Spectral gap of a quantum graph with 14 vertices and 17 wires

The wires are AB, AC, BH, EG, EH, FI, FK, GH, GJ, IM, JK, JN of length 1; AD, BK, DE, DF, IL of length 2. The Hamiltonian is −d²/dx², with ψ continuous and outgoing slopes that add up to zero at each vertex, so λ₁ = 0. Bound the gap λ₂. Does an extra wire raise it or lower it?

Bounds are rounded outwards (lower ones down, upper ones up). Percentages and ratios come from the printed bounds.

Cutting AC, FI, IL, IM or JN disconnects the graph, so rearrangement compares it only with an interval of the same length 22 (Nicaise): λ₂ ≥ π²/484 ≥ 0.0203.

From above, take ψ linear on each wire, with A = −3, B = −3, C = −3, D = −1, E = −3, F = 3, G = −3, H = −3, I = 8, J = −2, K = 0, L = 11, M = 9, N = −2.

wire | ℓ | ∫ψ′² | ∫ψ | ∫ψ²
AB | 1 | 0 | −3 | 9
AC | 1 | 0 | −3 | 9
AD | 2 | 2 | −4 | 26/3
BH | 1 | 0 | −3 | 9
BK | 2 | 9/2 | −3 | 6
DE | 2 | 2 | −4 | 26/3
DF | 2 | 8 | 2 | 14/3
EG | 1 | 0 | −3 | 9
EH | 1 | 0 | −3 | 9
FI | 1 | 25 | 11/2 | 97/3
FK | 1 | 9 | 3/2 | 3
GH | 1 | 0 | −3 | 9
GJ | 1 | 1 | −5/2 | 19/3
IL | 2 | 9/2 | 19 | 182
IM | 1 | 1 | 17/2 | 217/3
JK | 1 | 4 | −1 | 4/3
JN | 1 | 0 | −2 | 4
all | 22 | 61 | 2 | 1150/3

With its mean removed, λ₂ ≤ 61/(1150/3 − 2²/22) = 2013/12644 ≤ 0.1593.

On all such functions, ∫ψ′² − 0.15∫ψ² has the diagonal (2.3, 2.3, 0.95, 1.2, 2.3, 2.3, 2.85, 2.85, 2.3, 2.85, 2.3, 0.4, 0.95, 0.95) and the off-diagonals −1.025 for ℓ = 1 and −0.55 for ℓ = 2. Of its pivots 2.30, 1.84, 0.380, 0.790, 1.92, 1.84, 2.28, −0.349, 2.10, 3.90, 3.92, 0.245, 0.069, 0.323, one is negative, so these functions' gap exceeds 0.15. The rest of a general ψ vanishes at the vertices, adds its energy without a cross term, and costs at least π²/4. By Cauchy–Schwarz, 1/λ₂ ≤ 1/0.15 + 4/π², so λ₂ ≥ 0.1414. Dividing the wires into equal elements, the same two arguments give:

length | nodes | lower | upper | width/upper | time
1 | 19 | 0.1509 | 0.1534 | 1.6% | 1 ms
1/2 | 41 | 0.15129 | 0.15188 | 0.39% | 2 ms
1/4 | 85 | 0.15137 | 0.15153 | 0.11% | 4 ms
1/8 | 173 | 0.151394 | 0.151431 | 0.024% | 20 ms

On a wire of length ℓ, a solution of energy k² is fixed by its end values, which allows an exact count. The number of levels below k² is Σ⌊kℓ/π⌋ plus the number of negative Gaussian pivots of the vertex matrix with diagonal Σ cot kℓ and off-diagonals −1/sin kℓ.

Here every kℓ is below π, so only the pivots count.

k | pivots, A to N | count
0.3891 | 5.89, 4.71, 0.965, 1.96, 4.85, 4.63, 5.82, −1.28, 5.20, 9.06, 9.13, 0.605, 0.083, 0.00062 | 1
0.38911 | 5.89, 4.71, 0.965, 1.95, 4.85, 4.63, 5.82, −1.28, 5.20, 9.06, 9.13, 0.604, 0.083, −0.0016 | 2

The count alone gives 0.1513988 ≤ λ₂ ≤ 0.1514066, and its lower bound is 7.5 times the first one.

An extra wire adds both a connection and some length. The same count is repeated for four of the 91 pairs of vertices, starting where the trial ψ differs most.

added | ℓ | trial ψ at its vertices | new λ₂ ≥ | new λ₂ ≤ | change of midpoint
AL | 1 | −3, 11 | 0.27394 | 0.27395 | +81%
AL | 3 | −3, 11 | 0.20401 | 0.20402 | +35%
AL | 8 | −3, 11 | 0.097576 | 0.097577 | −36%
IN | 1 | 8, −2 | 0.19937 | 0.19938 | +32%
IN | 3 | 8, −2 | 0.16212 | 0.16213 | +7.1%
IN | 8 | 8, −2 | 0.10202 | 0.10203 | −33%
CD | 1 | −3, −1 | 0.15220 | 0.15221 | +0.53%
CD | 3 | −3, −1 | 0.14564 | 0.14565 | −3.8%
CD | 8 | −3, −1 | 0.10241 | 0.10242 | −32%
AG | 1 | −3, −3 | 0.14815 | 0.14816 | −2.1%
AG | 3 | −3, −3 | 0.14137 | 0.14138 | −6.6%
AG | 8 | −3, −3 | 0.11226 | 0.11227 | −26%

Among these, the largest rise is 81%, for AL of length 1, and the largest fall is 36%, for AL of length 8.